Raising a lower bound with T1 and T2 operators, a few at a time: 6 electrons in 6 orbitals of the molecule C=CBN with its C2–H7 bond stretched to 1.90 Å

The molecule C₂H₆BN (SMILES C=CBN, with its heavy atoms numbered from the left), with its C2–H7 bond stretched from 1.09 to 1.90 Å. Bond lengths in Å: C1–C2 1.33; C2–B 1.56. We keep 6 electrons in 6 atom-centred combinations of RHF/cc-pVDZ orbitals, and freeze the other 24. They are 1 = sp(C2→B), 2 = sp(B→C2), 3 = sp(C2→H7), 4 = s(H7), 5 = p(C1), 6 = p(C2).

Let a_p and b_p remove an up and a down electron from orbital p, and E_pq = a_p†a_q + b_p†b_q. Then H = Σ h_pq E_pq + ½ Σ (pq|rs) (E_pq E_rs − δ_qr E_ps) is defined by these rounded integrals, with h_pq = h_qp and (pq|rs) = (qp|rs) = (rs|pq). Any others are set to zero. That can drop small repulsion integrals, apart from their mean field, which we add to h. With that and the rounding, this H is only a model of the active space. Energies are in millihartree.
h11 = −2640, h22 = −1796, h33 = −2446, h44 = −1685, h55 = −1683, h66 = −2391, h12 = −470, h13 = −67, h14 = −20, h23 = 16, h24 = −18, h34 = −79, h56 = −113
(11|11) = 842, (11|22) = 479, (11|33) = 602, (11|44) = 262, (11|55) = 304, (11|66) = 616, (22|22) = 641, (22|33) = 346, (22|44) = 197, (22|55) = 230, (22|66) = 367, (33|33) = 668, (33|44) = 328, (33|55) = 316, (33|66) = 555, (44|44) = 631, (44|55) = 189, (44|66) = 262, (55|55) = 588, (55|66) = 334, (66|66) = 609
(12|12) = 14, (13|13) = 64, (14|14) = 2, (15|15) = 2, (16|16) = 78, (23|23) = 10, (26|26) = 8, (34|34) = 9, (35|35) = 2, (36|36) = 40, (56|56) = 7
(11|12) = 13, (11|13) = −14, (11|14) = 5, (11|23) = −2, (11|24) = −5, (11|34) = −31, (11|56) = −24, (22|12) = 23, (22|13) = −18, (22|14) = 5, (22|23) = −36, (22|24) = −12, (22|34) = −9, (33|12) = −3, (33|13) = 25, (33|14) = 2, (33|23) = 25, (33|34) = −20, (33|56) = −19, (44|12) = 3, (44|13) = 24, (44|14) = −3, (44|23) = 15, (44|24) = 5, (44|34) = −8, (44|56) = −4, (55|13) = −23, (55|14) = 4, (55|23) = 8, (55|24) = −2, (55|34) = −8, (55|56) = −17, (66|13) = −5, (66|14) = 4, (66|23) = 12, (66|24) = −3, (66|34) = −22, (66|56) = −16
(12|23) = −5, (12|34) = 2, (13|14) = −8, (13|23) = 4, (13|24) = 3, (13|34) = 4, (13|56) = −4, (15|16) = −9, (15|36) = −4, (16|25) = 3, (16|26) = 9, (16|35) = −5, (16|36) = 18, (23|24) = 2, (25|26) = 3, (26|36) = 4, (34|56) = 2, (35|36) = −4

E₀ is the lowest energy of this finite-basis H for 6 electrons with total spin 0. ⟨H⟩ is linear in the moments γ_pq = ⟨E_pq⟩ and Γ(pq|rs) = ⟨E_pq E_rs⟩ − δ_qr γ_ps, the spin-free one- and two-electron reduced density matrices (RDMs). As H is real, we can take the state to be real, with γ_pq = γ_qp and Γ(pq|rs) = Γ(rs|pq) = Γ(qp|sr). Minimizing ⟨H⟩ over all values of the moments that meet a chosen set of necessary conditions is a semidefinite program, and gives a lower bound (the variational 2-RDM method, or bootstrap).

Our operators are the excitations E_pq, the triplet excitations M_pq = √6 b_p†a_q, the singlet pairs S_pq = b_q a_p + b_p a_q, the triplet pairs T_pq = √6 a_q a_p, the hole pairs S† and T†, and c_p = √2 a_p and c†. The square roots only clear fractions. Averaging a state over all directions of its spin leaves γ and Γ unchanged, so we always do so, for trial states too. Then γ and Γ determine the averages of our operators' products, through ⟨a_p†a_q⟩ = γ_pq/2, ⟨a_p†b_r†b_s a_q⟩ = [2Γ(pq|rs) + Γ(ps|rq)]/6 and ⟨a_p†a_r†a_s a_q⟩ = [Γ(pq|rs) − Γ(ps|rq)]/6, and the same with a and b exchanged.

The N-representability conditions that we impose are:
- Sum rules, two for the number of electrons and one for the total spin: Σ γ_pp = 6, Σ_r Γ(pq|rr) = 5γ_pq and Σ_r Γ(pr|rq) = −γ_pq.
- The square O†O has ⟨O†O⟩ ≥ 0 for every real combination O of the operators in a chosen basis, so that their moment matrix ⟨A†B⟩ is positive semidefinite. It has a block for each type of operator, and the constant 1 counts as type E. Complete blocks give the P (S, T), Q (S†, T†) and G (E, M) conditions.

For a cubic operator O, the three-body terms cancel in the anticommutator {O†, O} = O†O + OO†, which we take as its square. So ⟨{O†, O}⟩ ≥ 0 is one more condition on the same moments (Erdahl). Cubic operators in the basis get blocks of their own, with entries ⟨{A†, B}⟩. The blocks Ec and Ma hold the products E_pq c_r (spin 1/2) and M_pq a_r (spin 3/2), and if complete they give the T2 condition. Sc and Ta hold S_pq c_r (spin 1/2) and T_pq a_r (spin 3/2), and give T1. Not all are independent, as S_pq c_r + S_qr c_p + S_rp c_q = 0. As in the T2′ condition, block Ec can also take linear operators L′ and L″, through ⟨(O + L′)†(O + L′) + (O + L″)(O + L″)†⟩ ≥ 0. We still write this as ⟨{O†, O}⟩, counting L′ and L″ among O's terms and marking them, as in c1′ and c1″.

This H is small enough to diagonalize, so we do that first. To make a trial state, we take the main kets of the exact lowest state, and optimize and round their amplitudes. This trial state, which we don't normalize, gives an upper bound. In its kets, pq creates the singlet pair a_p†b_q† + a_q†b_p†, and pp creates a_p†b_p†.
ψ = 200|11 34 56⟩ + 194|12 34 56⟩ + 155|11 44 56⟩ + 144|11 34 55⟩ + 130|12 44 56⟩ + 130|22 34 56⟩ + 128|12 34 66⟩ + 126|11 34 66⟩ + 121|12 34 55⟩ + 118|11 44 66⟩ + 105|12 44 66⟩ + 98|12 33 56⟩ + 97|11 44 55⟩ + 96|11 33 56⟩ + 96|22 34 66⟩ + 80|11 33 55⟩ + 77|22 44 56⟩ + 75|22 34 55⟩ + 73|12 33 55⟩ + 73|22 33 56⟩ + 70|12 44 55⟩ + 70|22 44 66⟩ + 62|12 33 66⟩ + 58|11 33 66⟩ + 51|22 33 66⟩ + 50|22 33 55⟩ + 38|22 44 55⟩ − 28|11 24 56⟩ − 20|11 24 55⟩ − 17|11 24 66⟩ + 17|14 22 56⟩ + 16|11 36 45⟩ + 16|12 36 45⟩ + 12|22 36 45⟩ + 11|14 22 66⟩ − 10|11 23 56⟩ + 10|14 22 55⟩ + 10|16 25 34⟩ − 10|34 55 66⟩ − 9|11 23 55⟩ − 9|33 44 56⟩ + 7|16 25 44⟩ − 7|33 44 66⟩ − 7|44 55 66⟩ − 6|11 23 66⟩ + 6|13 24 56⟩ − 6|33 55 66⟩ + 5|13 22 56⟩ − 5|15 33 46⟩ + 5|16 25 33⟩ + 5|24 55 66⟩ − 5|33 44 55⟩ − 4|11 26 45⟩ + 4|13 22 55⟩ + 4|13 24 66⟩ + 4|14 55 66⟩ + 4|15 36 44⟩ + 4|26 33 45⟩ + 3|13 22 66⟩ + 3|13 24 55⟩ + 3|16 22 45⟩ − 3|24 33 55⟩ − 3|26 35 44⟩ − 2|12 33 44⟩
Its energy is U ≈ −8589.291, and its correlation energy, counted from the determinant of its most occupied natural orbitals, is 80. The orbitals hold 1.20, 0.80, 0.91, 1.09, 0.98 and 1.02 electrons. By the gap we mean U minus the lower bound, and by a gain or loss a rise or fall of the lower bound. We also use E₀ to judge our progress and decide when to stop.

We start with every linear and quadratic operator in the basis. The bound is then −8595.07.

At each step we look for single operators or small groups that would rule out the current minimizer, and shortlist them, mainly by cheap estimates that use ψ. We try each candidate by solving again, and keep the one that raises the bound most per operator. Those that we show or work through are picked afterwards: the winner, and a sample that favours large gains and violations. Choices are made before rounding, and ties or very near ties are broken arbitrarily. Gains, losses and computed bounds follow from the rounded gaps, so a very small gain or loss shows as zero. Moments, matrix entries, weights and other diagnostics are each rounded from unrounded values, so they can disagree in the last digits, or show as zero when small. Numbers are computed in floating point unless they are called proved. Proved bounds are rounded outwards, and the windows between them come from the printed numbers, as do percentages. By the minimizer we mean the optimal moments, taken near their analytic centre if they aren't unique.

The dual solution is a certificate: it writes ⟨H⟩ as the bound plus nonnegative terms, such as weighted squares. A term's slack is its value in ψ, so the slacks add up to the gap and show where the bound, or ψ, falls short. In a tight certificate, an operator's square can therefore have a large weight only if the operator nearly annihilates ψ. A certificate's split into squares isn't unique, so squares that we quote in different places can come from different splits.

Step 1. The gap is 5.78. We try 24 candidates, and show 6.
Terms with most slack, taking at most one from each block: the square of E16 + 0.71 E25 + 0.63 E36 + 0.47 E45 + … with weight 30 has 0.9; the square of T34† − 0.2 T12† + 0.15 T56† − 0.1 T24† + … with weight 42 has 0.36.
Gains from some candidates: E35c6, E36c5 and E45c5 → 0.36; M33a4, M63a5 and M64a6 → 0.42; M33a4 and M64a6 → 0.15; M43a5, M44a6 and M55a6 → 0.26; S35c6, S36c5 and S66c4 → 0.33; S45c6, S46c5 and S55c3 → 0.35.
A larger group can help where its members can't. So when progress is slow, we may also add many of a block's operators at once, and repeatedly drop those that the certificate needs least. Of the groups along the way that are small enough for one step (never over 14) and keep over 15% of the gain that the pruning starts with, we take the one that gains most per operator. Blocks that are hardly violated or lack fewer than four operators are left out. A dash means that the operators added gain too little to be worth pruning, or that pruning left no such group. In blocks Ec, Ma and Sc the pruning starts from only 64 of the missing operators.
block | lowest eigenvalue if complete | missing operators | gain from all | group left by pruning | its gain | per operator
Ec | −0.042 | 228 | 5.35 | E34c3, E43c4, E53c5, E54c6, E61c6, E63c6, c3′, c4′ | 0.43 | 0.054
Ma | −0.044 | 90 | 4.06 | M21a3, M25a6, M32a3, M41a4, M42a3, M42a4, M45a6, M52a5, M52a6, M61a5, M62a6 | 0.84 | 0.076
Sc | −0.047 | 90 | 4.21 | S13c2, S13c5, S16c2, S23c1, S26c1, S35c6, S36c5, S55c6 | 0.54 | 0.068
Ta | −0.011 | 20 | 0.31 | – | – | –
We keep M33a4, M63a5 and M64a6.

If a square averages to −v at the minimizer, forcing it up to zero should raise the bound by about kv²/2, where k is its stiffness. A new operator often gains more than that, since it allows other squares too. One extra solve gives the stiffness of every square: 1/k = gᵀ(∇²Φ)⁻¹g, where g is the gradient of that average with respect to the independent moments, and Φ = −μ Σ log det is the interior-point solver's barrier, summed over the blocks and scalar inequalities, at the central path's point with μ = gap/200.

Step 2. The gap is 5.36. We try 48 candidates, and show 12.
(a) The minimizer has Γ(25|36) = −0.005 (0.002 in ψ; coefficient 0 in ⟨H⟩) and Γ(56|65) = 0.673 (0.664 in ψ; coefficient 7 in ⟨H⟩, counting every term with this moment). For A = T45a6 and B = T23a4,
⟨{A†, A}⟩ = 6 − 3γ44 − 3γ55 − 3γ66 + Γ(44|55) + Γ(44|66) − Γ(45|54) − Γ(46|64) + Γ(55|66) − Γ(56|65) = 0.001
⟨{A†, B}⟩ = Γ(25|36) − Γ(26|35) = −0.0087, ⟨{B†, B}⟩ = 6 − 3γ22 − 3γ33 − 3γ44 + Γ(22|33) + Γ(22|44) − Γ(23|32) − Γ(24|42) + Γ(33|44) − Γ(34|43) = 0.002
So O = A + 0.9B has ⟨{O†, O}⟩ = −0.013, against 0.0052 in ψ.
Adding T23a4 and T45a6 would give the enlarged matrix the lowest eigenvalue −0.0068, whose eigenvector's square has stiffness 2900, which suggests a gain of 0.07. They gain 0.06, though neither helps alone.
(b) The minimizer has Γ(34|43) = 0.701 (0.696 in ψ; coefficient 9 in ⟨H⟩) and Γ(36|54) = −0.421 (−0.413 in ψ; coefficient 0 in ⟨H⟩). For A = M33a4, B = M63a5, C = M64a6 and D = M42a4,
⟨{A†, A}⟩ = 3γ33 − 3Γ(33|33) − Γ(33|44) − 2Γ(34|43) = 0.0122
⟨{A†, B}⟩ = −Γ(34|56) − 2Γ(36|54) = −0.0586, ⟨{B†, B}⟩ = 3γ66 + Γ(33|55) − 2Γ(33|66) − Γ(35|53) − Γ(36|63) − 2Γ(55|66) − Γ(56|65) = 1.059
⟨{A†, C}⟩ = Γ(33|66) + 2Γ(36|63) = −0.1202, ⟨{B†, C}⟩ = Γ(34|56) − Γ(36|54) = 1.321, ⟨{C†, C}⟩ = 3γ66 − Γ(44|66) − 2Γ(46|64) − 3Γ(66|66) = 1.896
⟨{A†, D}⟩ = −2Γ(23|34) − Γ(24|33) = 0.071, ⟨{B†, D}⟩ = 0, ⟨{C†, D}⟩ = Γ(24|66) + 2Γ(26|64) = 0.06, ⟨{D†, D}⟩ = 3γ44 − Γ(22|44) − 2Γ(24|42) − 3Γ(44|44) = 2.19
So O = A − 0.2B + 0.2C − 0.04D has ⟨{O†, O}⟩ = −0.0031, against 0.0045 in ψ.
Adding M42a4 would give eigenvalue −0.0028 and stiffness 22000, so we expect 0.09. It gains 0.11.
(c) The minimizer has Γ(33|55) = 0.920 (0.915 in ψ) and Γ(56|65) = 0.673 (0.664 in ψ; coefficient 7 in ⟨H⟩). For A = M35a6 and B = M64a6,
⟨{A†, A}⟩ = 3γ33 − 2Γ(33|55) − 2Γ(33|66) − Γ(35|53) − Γ(36|63) + Γ(55|66) − Γ(56|65) = 0.0005
⟨{A†, B}⟩ = −Γ(35|46) − 2Γ(36|45) = −0.077, ⟨{B†, B}⟩ = 3γ66 − Γ(44|66) − 2Γ(46|64) − 3Γ(66|66) = 1.90
So O = A + 0.04B has ⟨{O†, O}⟩ = −0.0026, against 0.0062 in ψ.
Adding M35a6 would give eigenvalue −0.0092 and stiffness 1900, so we expect 0.08. It gains 0.09.
Gains from other candidates: M21a3 → 0.01; M23a4 → 0.02; M25a6, M53a6 and M64a5 → 0.24; M32a3 → 0.11; M43a4 → 0.02; M53a6 and M64a5 → 0.18; M64a5 → 0.05; S13c6, S36c4 and S66c5 → 0.09; T12a3, T12a4 and T15a6 → 0.10.
We keep M42a4, which takes two electrons from sp(B→C2) and s(H7) and puts one into s(H7).

Step 3. The gap is 5.25. We try 48 candidates, and show 9.
Slack in each block or other part of the certificate, leaving out any that rounds to zero: E 3.0, M 0.6, S 0.5, S† 0.5, T 0.3, T† 0.2, Ma 0.2.
(a) The minimizer has Γ(36|45) = 0.025 (0.001 in ψ; coefficient 0 in ⟨H⟩). For A = M35a6, B = M33a4, C = M63a5 and D = M64a6,
⟨{A†, A}⟩ = 3γ33 − 2Γ(33|55) − 2Γ(33|66) − Γ(35|53) − Γ(36|63) + Γ(55|66) − Γ(56|65) = 0.0001
⟨{A†, B}⟩ = Γ(35|46) − Γ(36|45) = −0.0002, ⟨{B†, B}⟩ = 3γ33 − 3Γ(33|33) − Γ(33|44) − 2Γ(34|43) = 0.013
⟨{A†, C}⟩ = 3Γ(36|36) = −0.037, ⟨{B†, C}⟩ = −Γ(34|56) − 2Γ(36|54) = −0.057, ⟨{C†, C}⟩ = 3γ66 + Γ(33|55) − 2Γ(33|66) − Γ(35|53) − Γ(36|63) − 2Γ(55|66) − Γ(56|65) = 1.06
⟨{A†, D}⟩ = −Γ(35|46) − 2Γ(36|45) = −0.074, ⟨{B†, D}⟩ = Γ(33|66) + 2Γ(36|63) = −0.116, ⟨{C†, D}⟩ = Γ(34|56) − Γ(36|54) = 1.32, ⟨{D†, D}⟩ = 3γ66 − Γ(44|66) − 2Γ(46|64) − 3Γ(66|66) = 1.90
So O = A + 0.6B − 0.2C + 0.2D has ⟨{O†, O}⟩ = −0.012, against 0.0087 in ψ.
Adding M35a6 would give eigenvalue −0.0093 and stiffness 1900, so we expect 0.08. It gains 0.10.
(b) The minimizer has Γ(12|21) = 0.540 (0.529 in ψ; coefficient 14 in ⟨H⟩) and γ34 = 0.884 (0.887 in ψ; coefficient −158 in ⟨H⟩). For A = T12a3 and B = T12a4,
⟨{A†, A}⟩ = 6 − 3γ11 − 3γ22 − 3γ33 + Γ(11|22) + Γ(11|33) − Γ(12|21) − Γ(13|31) + Γ(22|33) − Γ(23|32) = 0.001
⟨{A†, B}⟩ = −3γ34 + Γ(11|34) − Γ(13|41) + Γ(22|34) − Γ(23|42) = 0.0073, ⟨{B†, B}⟩ = 6 − 3γ11 − 3γ22 − 3γ44 + Γ(11|22) + Γ(11|44) − Γ(12|21) − Γ(14|41) + Γ(22|44) − Γ(24|42) = 0.002
So O = A − B has ⟨{O†, O}⟩ = −0.012, against 0.0079 in ψ.
Adding T12a3 and T12a4 would give eigenvalue −0.0059 and stiffness 1800, so we expect 0.03. They gain 0.03, though neither helps alone.
Gains from other candidates: M12a3 → 0.02; M31a2 → 0.07; M53a6 → 0.06; S13c5, S45c3 and S55c6 → 0.22; T12a3, T12a4 and T15a6 → 0.11; T12a3, T12a4 and T25a6 → 0.09; T13a4 and T23a4 → 0.04.
We keep M35a6, which takes two electrons from p(C1) and p(C2) and puts one into sp(C2→H7). The new certificate has M35a6 in the square of M33a4 + 0.75 M35a6 + 0.21 M64a6 − 0.19 M63a5 + …, with weight 14.

Step 4. The gap is 5.15. We try 48 candidates, and show 10.
(a) The minimizer has Γ(15|36) = 0.027 (0.003 in ψ; coefficient −8 in ⟨H⟩) and Γ(25|36) = −0.005 (0.002 in ψ; coefficient 0 in ⟨H⟩). For A = T23a4, B = T45a6 and C = T13a4,
⟨{A†, A}⟩ = 6 − 3γ22 − 3γ33 − 3γ44 + Γ(22|33) + Γ(22|44) − Γ(23|32) − Γ(24|42) + Γ(33|44) − Γ(34|43) = 0.003
⟨{A†, B}⟩ = Γ(25|36) − Γ(26|35) = −0.009, ⟨{B†, B}⟩ = 6 − 3γ44 − 3γ55 − 3γ66 + Γ(44|55) + Γ(44|66) − Γ(45|54) − Γ(46|64) + Γ(55|66) − Γ(56|65) = 0.001
⟨{A†, C}⟩ = −3γ12 + Γ(12|33) + Γ(12|44) − Γ(13|32) − Γ(14|42) = 0.008, ⟨{B†, C}⟩ = Γ(15|36) − Γ(16|35) = −0.002, ⟨{C†, C}⟩ = 6 − 3γ11 − 3γ33 − 3γ44 + Γ(11|33) + Γ(11|44) − Γ(13|31) − Γ(14|41) + Γ(33|44) − Γ(34|43) = 0.01
So O = A + 0.9B − 0.4C has ⟨{O†, O}⟩ = −0.016, against 0.0076 in ψ.
Adding T13a4, T23a4 and T45a6 would give eigenvalue −0.0086 and stiffness 2400, so we expect 0.09. They gain 0.07, though none of them helps alone.
(b) The minimizer has Γ(55|55) = 0.305 (0.309 in ψ) and Γ(16|35) = 0.029 (0.004 in ψ; coefficient −10 in ⟨H⟩). For A = S55c6 and B = S13c5,
⟨{A†, A}⟩ = 8 − 8γ55 − 4γ66 + 4Γ(55|55) + 4Γ(55|66) = 0.001
⟨{A†, B}⟩ = −2Γ(15|36) − 2Γ(16|35) = −0.110, ⟨{B†, B}⟩ = 4 − 2γ11 − 2γ33 − 2γ55 + 2Γ(11|33) + Γ(11|55) + 2Γ(13|31) + Γ(33|55) = 0.94
So O = A + 0.1B has ⟨{O†, O}⟩ = −0.012, against 0.010 in ψ.
Adding S13c5 and S55c6 would give eigenvalue −0.012 and stiffness 1800, so we expect 0.13. They gain 0.18, though neither helps alone.
(c) The minimizer has Γ(33|55) = 0.919 (0.915 in ψ) and Γ(56|65) = 0.672 (0.664 in ψ; coefficient 7 in ⟨H⟩). For A = M35a6 and B = M51a5,
⟨{A†, A}⟩ = 3γ33 − 2Γ(33|55) − 2Γ(33|66) − Γ(35|53) − Γ(36|63) + Γ(55|66) − Γ(56|65) = 0.0007
⟨{A†, B}⟩ = Γ(15|36) + 2Γ(16|35) = 0.084, ⟨{B†, B}⟩ = 3γ55 − Γ(11|55) − 2Γ(15|51) − 3Γ(55|55) = 1.95
So O = A − 0.04B has ⟨{O†, O}⟩ = −0.0029, against 0.0059 in ψ.
Adding M51a5 would give eigenvalue −0.0039 and stiffness 8900, so we expect 0.07. It gains 0.09.
Gains from other candidates: M31a3 → 0.03; M45a6 → 0.02; M52a6 → 0.10; M62a5 → 0.09; M63a6 → 0.03; T12a3 and T15a6 → 0.05; T23a4 and T45a6 → 0.05.
We keep M52a6, which takes two electrons from sp(B→C2) and p(C2) and puts one into p(C1).

Step 5. The gap is 5.05. We try 48 candidates, and show 10.
add | lowest eigenvector of the enlarged matrix | eigenvalue −v | eigenvector's square in ψ | k | kv²/2 | gain
M15a6 | 0.8 M35a6 + 0.5 M15a6 + 0.1 M33a4 − 0.07 M52a6 + … | −0.0059 | 0.0057 | 2900 | 0.05 | 0.08
M22a4 | M33a4 + 0.2 M64a6 − 0.2 M63a5 + 0.03 M22a4 + … | −0.0011 | 0.0028 | 30000 | 0.02 | 0.04
M41a3 | M33a4 + 0.2 M64a6 − 0.2 M63a5 + 0.2 M41a3 + … | −0.0013 | 0.0041 | 16000 | 0.01 | 0.03
M41a4, M42a3, M45a6 | 0.6 M45a6 + 0.5 M42a3 − 0.4 M41a4 − 0.3 M33a4 + … | −0.013 | 0.0055 | 2800 | 0.24 | 0.32
M42a3 | M33a4 − 0.2 M35a6 + 0.2 M64a6 + 0.023 M42a3 + … | −0.00047 | 0.0027 | 35000 | <0.01 | 0.02
S13c5, S55c6 | S55c6 + 0.1 S13c5 | −0.0083 | 0.010 | 2500 | 0.09 | 0.11
S13c6, S55c6, S66c5 | 0.8 S66c5 − 0.6 S55c6 + 0.08 S13c6 | −0.011 | 0.0077 | 1200 | 0.07 | 0.06
S55c6, S66c5 | 0.8 S55c6 − 0.6 S66c5 | −0.0074 | 0.0031 | 1500 | 0.04 | 0.04
T12a3, T15a6 | 0.7 T12a3 + 0.7 T15a6 | −0.0087 | 0.0029 | 2400 | 0.09 | 0.05
T23a4, T45a6 | 0.7 T45a6 + 0.7 T23a4 | −0.0087 | 0.0029 | 2400 | 0.09 | 0.05
We keep M41a4, M42a3 and M45a6. To see why M42a3 and M41a4 go together, note that (M42a3)†|11 44 56⟩ = (M41a4)†|12 34 56⟩. These kets have amplitudes 155 and 194 in ψ, so they cancel in the adjoint of M42a3 − 0.8 M41a4. Its square averages to 0.18 in ψ, against 1.0 for M42a3 alone. The new certificate has M41a4 in the square of M35a6 − 0.91 M42a3 − 0.74 M45a6 + 0.6 M41a4 − 0.22 M42a4 + …, with weight 17, and its cross terms with M41a4 supply 4.3 of the coefficient 6 of Γ(12|44) in ⟨H⟩.

Step 6. The gap is 4.73. We try 48 candidates, and show 11.
(a) The minimizer has Γ(12|66) = 0.978 (0.986 in ψ; coefficient 0 in ⟨H⟩) and Γ(15|51) = −0.559 (−0.570 in ψ; coefficient 2 in ⟨H⟩). For A = T15a6 and B = T25a6,
⟨{A†, A}⟩ = 6 − 3γ11 − 3γ55 − 3γ66 + Γ(11|55) + Γ(11|66) − Γ(15|51) − Γ(16|61) + Γ(55|66) − Γ(56|65) = 0.0052
⟨{A†, B}⟩ = −3γ12 + Γ(12|55) + Γ(12|66) − Γ(15|52) − Γ(16|62) = −0.0093, ⟨{B†, B}⟩ = 6 − 3γ22 − 3γ55 − 3γ66 + Γ(22|55) + Γ(22|66) − Γ(25|52) − Γ(26|62) + Γ(55|66) − Γ(56|65) = 0.0072
So O = A + 0.9B has ⟨{O†, O}⟩ = −0.0057, against 0.011 in ψ.
Adding T15a6 and T25a6 would give eigenvalue −0.0031 and stiffness 2900, so we expect 0.01. They gain 0.01.
(b) The minimizer has Γ(13|55) = 0.054 (0.047 in ψ; coefficient −46 in ⟨H⟩) and Γ(15|53) = 0.001 (−0.010 in ψ; coefficient 0 in ⟨H⟩). For A = M35a6, B = M15a6, C = M52a6 and D = M64a6,
⟨{A†, A}⟩ = 3γ33 − 2Γ(33|55) − 2Γ(33|66) − Γ(35|53) − Γ(36|63) + Γ(55|66) − Γ(56|65) = 0.0043
⟨{A†, B}⟩ = 3γ13 − 2Γ(13|55) − 2Γ(13|66) − Γ(15|53) − Γ(16|63) = −0.0052, ⟨{B†, B}⟩ = 3γ11 − 2Γ(11|55) − 2Γ(11|66) − Γ(15|51) − Γ(16|61) + Γ(55|66) − Γ(56|65) = 0.0114
⟨{A†, C}⟩ = −3Γ(25|35) = 0.048, ⟨{B†, C}⟩ = −3Γ(15|25) = 0.045, ⟨{C†, C}⟩ = 3γ55 − 2Γ(22|55) + Γ(22|66) − Γ(25|52) − Γ(26|62) − 2Γ(55|66) − Γ(56|65) = 1.03
⟨{A†, D}⟩ = −Γ(35|46) − 2Γ(36|45) = −0.039, ⟨{B†, D}⟩ = −Γ(15|46) − 2Γ(16|45) = −0.015, ⟨{C†, D}⟩ = −2Γ(24|65) − Γ(25|64) = 0.07, ⟨{D†, D}⟩ = 3γ66 − Γ(44|66) − 2Γ(46|64) − 3Γ(66|66) = 1.90
So O = A + 0.6B − 0.1C + 0.03D has ⟨{O†, O}⟩ = −0.0041, against 0.011 in ψ.
Adding M15a6 would give eigenvalue −0.0048 and stiffness 4300, so we expect 0.05. It gains 0.11.
(c) The minimizer has Γ(55|55) = 0.304 (0.309 in ψ). For A = S55c6 and B = S11c5,
⟨{A†, A}⟩ = 8 − 8γ55 − 4γ66 + 4Γ(55|55) + 4Γ(55|66) = 0.0015
⟨{A†, B}⟩ = −4Γ(15|16) = −0.092, ⟨{B†, B}⟩ = 8 − 8γ11 − 4γ55 + 4Γ(11|11) + 4Γ(11|55) = 1.89
So O = A + 0.05B has ⟨{O†, O}⟩ = −0.0030, against 0.0032 in ψ.
Adding S11c5 and S55c6 would give eigenvalue −0.0029 and stiffness 4800, so we expect 0.02. They gain 0.02, though neither helps alone.
Gains from other candidates: M15a6 and M25a6 → 0.18; M32a3 → 0.02; M41a3 → 0.05; M53a6 → 0.02; M61a5 → 0.02; S11c5, S13c5 and S55c6 → 0.21; S55c6 and S66c5 → 0.01; T15a6, T25a6 and T45a6 → 0.03.
We keep M15a6, which takes two electrons from p(C1) and p(C2) and puts one into sp(C2→B).

Step 7. The gap is 4.62. We try 31 candidates, and show 12.
(a) The minimizer has Γ(24|66) = −0.046 (−0.052 in ψ; coefficient −6 in ⟨H⟩) and Γ(12|66) = 0.979 (0.986 in ψ; coefficient 0 in ⟨H⟩). For A = M25a6, B = M45a6 and C = M15a6,
⟨{A†, A}⟩ = 3γ22 − 2Γ(22|55) − 2Γ(22|66) − Γ(25|52) − Γ(26|62) + Γ(55|66) − Γ(56|65) = 0.006
⟨{A†, B}⟩ = 3γ24 − 2Γ(24|55) − 2Γ(24|66) − Γ(25|54) − Γ(26|64) = −0.0063, ⟨{B†, B}⟩ = 3γ44 − 2Γ(44|55) − 2Γ(44|66) − Γ(45|54) − Γ(46|64) + Γ(55|66) − Γ(56|65) = 0.004
⟨{A†, C}⟩ = 3γ12 − 2Γ(12|55) − 2Γ(12|66) − Γ(15|52) − Γ(16|62) = 0.007, ⟨{B†, C}⟩ = 3γ14 − 2Γ(14|55) − 2Γ(14|66) − Γ(15|54) − Γ(16|64) = 0.001, ⟨{C†, C}⟩ = 3γ11 − 2Γ(11|55) − 2Γ(11|66) − Γ(15|51) − Γ(16|61) + Γ(55|66) − Γ(56|65) = 0.012
So O = A + 0.9B − 0.5C has ⟨{O†, O}⟩ = −0.0070, against 0.011 in ψ.
Adding M25a6 would give eigenvalue −0.0055 and stiffness 3100, so we expect 0.05. It gains 0.07.
(b) The minimizer has Γ(12|21) = 0.539 (0.529 in ψ; coefficient 14 in ⟨H⟩) and Γ(16|61) = −0.643 (−0.631 in ψ; coefficient 78 in ⟨H⟩). For A = M11a2, B = M61a5, C = M62a6 and D = M52a6,
⟨{A†, A}⟩ = 3γ11 − 3Γ(11|11) − Γ(11|22) − 2Γ(12|21) = 0.0037
⟨{A†, B}⟩ = −Γ(12|56) − 2Γ(16|52) = −0.0542, ⟨{B†, B}⟩ = 3γ66 + Γ(11|55) − 2Γ(11|66) − Γ(15|51) − Γ(16|61) − 2Γ(55|66) − Γ(56|65) = 1.038
⟨{A†, C}⟩ = Γ(11|66) + 2Γ(16|61) = −0.0865, ⟨{B†, C}⟩ = Γ(12|56) − Γ(16|52) = 1.384, ⟨{C†, C}⟩ = 3γ66 − Γ(22|66) − 2Γ(26|62) − 3Γ(66|66) = 1.941
⟨{A†, D}⟩ = Γ(11|56) + 2Γ(15|61) = 0.005, ⟨{B†, D}⟩ = 0, ⟨{C†, D}⟩ = 3γ56 − 2Γ(22|56) − Γ(25|62) − 3Γ(56|66) = 0.250, ⟨{D†, D}⟩ = 3γ55 − 2Γ(22|55) + Γ(22|66) − Γ(25|52) − Γ(26|62) − 2Γ(55|66) − Γ(56|65) = 1.03
So O = A − 0.4B + 0.33C − 0.1D has ⟨{O†, O}⟩ = −0.0052, against 0.0095 in ψ.
Adding M11a2, M61a5 and M62a6 would give eigenvalue −0.012 and stiffness 3300, so we expect 0.24. They gain 0.44, and separately they gain 0.07, 0.01 and 0.02.
Gains from other candidates: M11a2 → 0.07; M12a3 → 0.03; M13a4 → 0.04; M22a4 → 0.03; M23a4 → 0.05; M25a6, M51a6 and M61a5 → 0.22; M31a2 → 0.08; M31a4 and M32a3 → 0.12; M53a5 → 0.03; M62a6 → 0.02.
We keep M11a2, M61a5 and M62a6. Note that (M61a5)†|12 34 66⟩ = (M62a6)†|11 34 56⟩. These kets have amplitudes 128 and 200 in ψ, so they cancel in the adjoint of M61a5 − 0.64 M62a6. Its square averages to 0.066 in ψ, against 1.0 for M61a5 alone. The new certificate has M62a6 in the square of M33a4 + 0.89 M11a2 − 0.33 M61a5 + 0.29 M62a6 + …, with weight 37, and its cross terms with M62a6 supply 38 of the coefficient 78 of Γ(16|61) in ⟨H⟩.

Step 8. The gap is 4.18. We try 30 candidates, and show 8.
Terms with most slack: the square of E11 + 0.84 E33 + 0.84 E66 − 3.08 + … with weight 259 has 0.5; the square of M11a2 + 0.83 M33a4 + 0.61 M45a6 + 0.3 M42a3 + … with weight 35 has 0.32; the square of T12 − 0.28 T56 + 0.16 T23 + 0.16 T34 + … with weight 125 has 0.28.
(a) The minimizer has Γ(12|66) = 0.979 (0.986 in ψ; coefficient 0 in ⟨H⟩) and γ24 = −0.0558 (−0.0528 in ψ; coefficient −36 in ⟨H⟩). For A = M25a6, B = M45a6 and C = M15a6,
⟨{A†, A}⟩ = 3γ22 − 2Γ(22|55) − 2Γ(22|66) − Γ(25|52) − Γ(26|62) + Γ(55|66) − Γ(56|65) = 0.008
⟨{A†, B}⟩ = 3γ24 − 2Γ(24|55) − 2Γ(24|66) − Γ(25|54) − Γ(26|64) = −0.0072, ⟨{B†, B}⟩ = 3γ44 − 2Γ(44|55) − 2Γ(44|66) − Γ(45|54) − Γ(46|64) + Γ(55|66) − Γ(56|65) = 0.004
⟨{A†, C}⟩ = 3γ12 − 2Γ(12|55) − 2Γ(12|66) − Γ(15|52) − Γ(16|62) = 0.009, ⟨{B†, C}⟩ = 3γ14 − 2Γ(14|55) − 2Γ(14|66) − Γ(15|54) − Γ(16|64) = 0.001, ⟨{C†, C}⟩ = 3γ11 − 2Γ(11|55) − 2Γ(11|66) − Γ(15|51) − Γ(16|61) + Γ(55|66) − Γ(56|65) = 0.011
So O = A + 0.9B − 0.6C has ⟨{O†, O}⟩ = −0.010, against 0.012 in ψ.
Adding M25a6 would give eigenvalue −0.0068 and stiffness 2900, so we expect 0.07. It gains 0.13.
(b) The minimizer has Γ(12|21) = 0.535 (0.529 in ψ; coefficient 14 in ⟨H⟩) and Γ(11|22) = 0.557 (0.550 in ψ). For A = M11a2, B = M21a2, C = M52a6 and D = M62a6,
⟨{A†, A}⟩ = 3γ11 − 3Γ(11|11) − Γ(11|22) − 2Γ(12|21) = 0.0069
⟨{A†, B}⟩ = 3γ12 − 3Γ(11|12) − 3Γ(12|22) = −0.0116, ⟨{B†, B}⟩ = 3γ22 − Γ(11|22) − 2Γ(12|21) − 3Γ(22|22) = 0.0198
⟨{A†, C}⟩ = Γ(11|56) + 2Γ(15|61) = 0.004, ⟨{B†, C}⟩ = Γ(12|56) + 2Γ(16|52) = 0.056, ⟨{C†, C}⟩ = 3γ55 − 2Γ(22|55) + Γ(22|66) − Γ(25|52) − Γ(26|62) − 2Γ(55|66) − Γ(56|65) = 1.04
⟨{A†, D}⟩ = Γ(11|66) + 2Γ(16|61) = −0.081, ⟨{B†, D}⟩ = Γ(12|66) + 2Γ(16|62) = 0.017, ⟨{C†, D}⟩ = 3γ56 − 2Γ(22|56) − Γ(25|62) − 3Γ(56|66) = 0.25, ⟨{D†, D}⟩ = 3γ66 − Γ(22|66) − 2Γ(26|62) − 3Γ(66|66) = 1.94
So O = A + 0.6B − 0.04C + 0.04D has ⟨{O†, O}⟩ = −0.0046, against 0.0052 in ψ.
Adding M21a2 would give eigenvalue −0.0051 and stiffness 16000, so we expect 0.21. It gains 0.27.
Gains from other candidates: M21a4 → 0.07; M23a4 → 0.04; M41a3 → 0.06; M51a5 → 0.02; M53a6 → 0.06; S11c5, S13c5 and S55c6 → 0.13.
We keep M21a2, which takes two electrons from sp(C2→B) and sp(B→C2) and puts one into sp(B→C2).

Step 9. The gap is 3.91. We try 30 candidates, and show 6.
Slack by part: E 2.01, M 0.31, S 0.25, S† 0.33, T 0.28, T† 0.09, Ma 0.64.
Gains from some candidates: M13a4 → 0.12; M23a4 → 0.04; M25a6 → 0.10; M31a3 → 0.05; M51a6 → 0.02; S13c5 and S55c6 → 0.04.
We again add many operators at once and prune them. In blocks Ec, Ma and Sc the pruning starts from only 64 of the missing operators.
block | lowest eigenvalue if complete | missing operators | gain from all | group left by pruning | its gain | per operator
Ec | −0.025 | 228 | 3.48 | – | – | –
Ma | −0.022 | 76 | 2.19 | M12a3, M13a4, M21a3, M21a4, M31a4, M32a3, M41a3, M51a6, M53a6, M54a6, M64a5 | 0.70 | 0.064
Sc | −0.025 | 90 | 2.34 | S11c6, S13c5, S15c2, S16c2, S16c4, S25c1, S26c1, S33c6, S36c4, S44c6, S45c3, S55c6 | 0.34 | 0.028
Ta | −0.0060 | 20 | 0.12 | – | – | –
We keep M13a4, which takes two electrons from sp(C2→H7) and s(H7) and puts one into sp(C2→B).

In tables, O combines the new operators, and perhaps some already in the basis, so that its square has a negative average at the minimizer.

Steps 10 to 17, showing only what we keep:
step | gap | add | O | ⟨{O†, O}⟩ | in ψ | gain
10 | 3.79 | M25a6 | M25a6 + M45a6 − 0.6 M35a6 − 0.5 M15a6 | −0.012 | 0.012 | 0.12
11 | 3.67 | M31a2 | M31a2 − 0.5 M35a6 − 0.3 M13a4 + 0.3 M42a3 − 0.26 M41a4 + 0.05 M52a6 | −0.0024 | 0.0079 | 0.07
12 | 3.60 | M23a4 | (no short one found with round coefficients and a sizeable violation) | – | – | 0.09
13 | 3.51 | M41a2 | M31a2 − 0.8 M41a2 − 0.3 M13a4 − 0.3 M23a4 − 0.16 M42a3 − 0.12 M42a4 | −0.0023 | 0.0064 | 0.10
14 | 3.41 | M51a6 | M45a6 − 0.5 M11a2 + 0.5 M25a6 − 0.34 M51a6 − 0.24 M62a6 + 0.06 M52a6 | −0.00091 | 0.0082 | 0.07
15 | 3.34 | M32a3 | (no short one found with round coefficients and a sizeable violation) | – | – | 0.07
16 | 3.27 | M61a6 | M45a6 − 0.6 M41a2 + 0.55 M52a6 + 0.5 M25a6 + 0.4 M61a6 − 0.1 M61a5 | −0.0065 | 0.010 | 0.08
17 | 3.19 | M12a4 | (no short one found with round coefficients and a sizeable violation) | – | – | 0.08

Step 18. The gap is 3.11. We try 38 candidates, and show 7.
Gains from some candidates: M12a3 → 0.04; M21a3 → 0.04; M22a3 → 0.03; M22a4 → 0.01; M41a3 → 0.05; S13c5, S44c6 and S55c6 → 0.01; T13a4, T35a6 and T45a6 → 0.00.
We again add many operators at once and prune them. In blocks Ec, Ma and Sc the pruning starts from only 64 of the missing operators.
block | lowest eigenvalue if complete | missing operators | gain from all | group left by pruning | its gain | per operator
Ec | −0.017 | 228 | 2.68 | – | – | –
Ma | −0.016 | 67 | 1.39 | M12a3, M21a3, M31a4, M32a4, M51a5, M53a6, M62a5, M64a5 | 0.39 | 0.049
Sc | −0.019 | 90 | 1.56 | S11c4, S13c2, S13c4, S16c5, S22c4, S23c1, S24c1, S33c2, S33c4, S44c1, S55c1, S55c4, S66c2, S66c4 | 0.12 | 0.009
Ta | −0.0046 | 20 | 0.04 | – | – | –
We keep M12a3, M21a3, M31a4, M32a4, M51a5, M53a6, M62a5 and M64a5.

Steps 19 to 21, showing only what we keep:
step | gap | add | O | ⟨{O†, O}⟩ | in ψ | gain
19 | 2.724 | M54a6 | (no short one found with round coefficients and a sizeable violation) | – | – | 0.072
20 | 2.652 | M53a5 | (no short one found with round coefficients and a sizeable violation) | – | – | 0.076
21 | 2.576 | M43a4 | (no short one found with round coefficients and a sizeable violation) | – | – | 0.070

Step 22. The gap is 2.506. We try 24 candidates, and show 7.
Slack by part: E 1.03, M 0.10, S 0.14, S† 0.28, T 0.17, Ma 0.79.
The off-diagonal moments that lower the minimizer's energy most, relative to ψ, are Γ(16|61) = −0.643 (−0.631 in ψ; coefficient 78 in ⟨H⟩), Γ(16|16) = −0.016 (−0.009 in ψ; coefficient 78 in ⟨H⟩), Γ(13|31) = −0.557 (−0.551 in ψ; coefficient 64 in ⟨H⟩) and Γ(13|13) = −0.011 (−0.008 in ψ; coefficient 64 in ⟨H⟩).
Gains from some candidates: M11a3 → 0.042; M22a3 → 0.045; M22a4 → 0.007; M41a3 → 0.045; M51a4, M53a4 and M61a4 → 0.003; S11c5, S22c5 and S55c6 → 0.067; T14a5, T14a6 and T34a5 → 0.002.
We again add many operators at once and prune them. In blocks Ec and Sc the pruning starts from only 64 of the missing operators.
block | lowest eigenvalue if complete | missing operators | gain from all | group left by pruning | its gain | per operator
Ec | −0.011 | 228 | 2.074 | – | – | –
Ma | −0.010 | 56 | 0.789 | M11a4, M12a5, M12a6, M21a4, M22a6, M32a6, M41a3, M51a2, M51a4, M53a4, M61a3, M61a4, M62a3 | 0.325 | 0.025
Sc | −0.014 | 90 | 1.139 | S11c2, S13c2, S22c1, S22c3, S44c3, S55c1, S66c2 | 0.352 | 0.050
Ta | −0.0047 | 20 | 0.062 | – | – | –
We keep S11c2, S13c2, S22c1, S22c3, S44c3, S55c1 and S66c2.

Steps 23 to 30, showing only what we keep:
step | gap | add | O | ⟨{O†, O}⟩ | in ψ | gain
23 | 2.154 | S33c2 | (no short one found with round coefficients and a sizeable violation) | – | – | 0.070
24 | 2.084 | M54a5 | (no short one found with round coefficients and a sizeable violation) | – | – | 0.060
25 | 2.024 | M41a3 | (no short one found with round coefficients and a sizeable violation) | – | – | 0.055
26 | 1.969 | S46c5 | (no short one found with round coefficients and a sizeable violation) | – | – | 0.056
27 | 1.913 | M22a3 | (no short one found with round coefficients and a sizeable violation) | – | – | 0.033
28 | 1.880 | M21a4 | (no short one found with round coefficients and a sizeable violation) | – | – | 0.041
29 | 1.839 | S12c3 | S11c2 + 0.77 S13c2 + 0.5 S44c3 + 0.455 S12c3 + 0.09 S22c3 + 0.05 S66c2 | −0.00034 | 0.0052 | 0.023
30 | 1.816 | M11a4 | (no short one found with round coefficients and a sizeable violation) | – | – | 0.026

At steps 19, 23, 27 and 29 we also tried adding many operators at once and pruning them, but got no better small group. With 49 operators added, the bound is −8591.081 and the gap is 1.790. We stop here, after trying one more step and undoing it, because its best candidate, S11c4, S14c2, S25c6, S44c1, S44c2 and S55c2, found by adding many operators at once and pruning them, would gain 0.105, which is only 0.018 per operator.

To judge what completing one block would gain, we can add up kv²/2 over the negative eigenvectors that it would have at the last minimizer:
block | lowest eigenvalue | Σ kv²/2 | gain
Ec | −0.010 | 2.2 | 1.358
Ma | −0.0081 | 0.26 | 0.270
Sc | −0.010 | 0.40 | 0.502
Ta | −0.0030 | 0.047 | 0.047
Completing every cubic block would leave a gap of 0.429.

To see which of the first 18 choices still matter, we take each out of the final basis in turn:
operators | gain when added | loss if removed now
M33a4, M63a5, M64a6 | 0.42 | 0.327
M42a4 | 0.11 | 0.079
M35a6 | 0.10 | 0.117
M52a6 | 0.10 | 0.096
M41a4, M42a3, M45a6 | 0.32 | 0.292
M15a6 | 0.11 | 0.144
M11a2, M61a5, M62a6 | 0.44 | 0.773
M21a2 | 0.27 | 0.195
M13a4 | 0.12 | 0.021
M25a6 | 0.12 | 0.061
M31a2 | 0.07 | 0.084
M23a4 | 0.09 | 0.036
M41a2 | 0.10 | 0.038
M51a6 | 0.07 | 0.121
M32a3 | 0.07 | 0.148
M61a6 | 0.08 | 0.062
M12a4 | 0.08 | 0.041
M12a3, M21a3, M31a4, M32a4, M51a5, M53a6, M62a5, M64a5 | 0.39 | 0.680

The sum-of-squares certificate for the conditions that we chose, rounded to rational numbers and verified in exact arithmetic, proves E₀ ≥ −8591.082. These are some of its main squares:
weight | operator | slack
88 | M11a2 + 0.3 M21a2 + 0.26 M62a6 + 0.26 M33a4 + … | 0.20
29 | M21a2 + 0.51 M31a2 + 0.37 M54a6 + 0.37 M45a6 + … | 0.09
23 | M31a4 + 0.54 M33a4 + 0.49 M15a6 + 0.38 M52a6 + … | 0.13
16 | M35a6 − 0.72 M31a2 + 0.65 M15a6 + 0.51 M43a4 + … | 0.10
13 | M33a4 − 0.4 M61a5 + 0.39 M52a6 + 0.36 M54a6 + … | 0.04
8.5 | M42a3 + 0.74 M45a6 + 0.7 M52a6 − 0.55 M41a2 + … | 0.05

With the trial state, we have proved −8591.082 ≤ E₀ ≤ −8589.291, a window of 1.791, or 2.2% of ψ's correlation energy. Our earlier diagonalization gave E₀ ≈ −8589.545, so the lower bound is off by 1.537 and the upper by 0.254.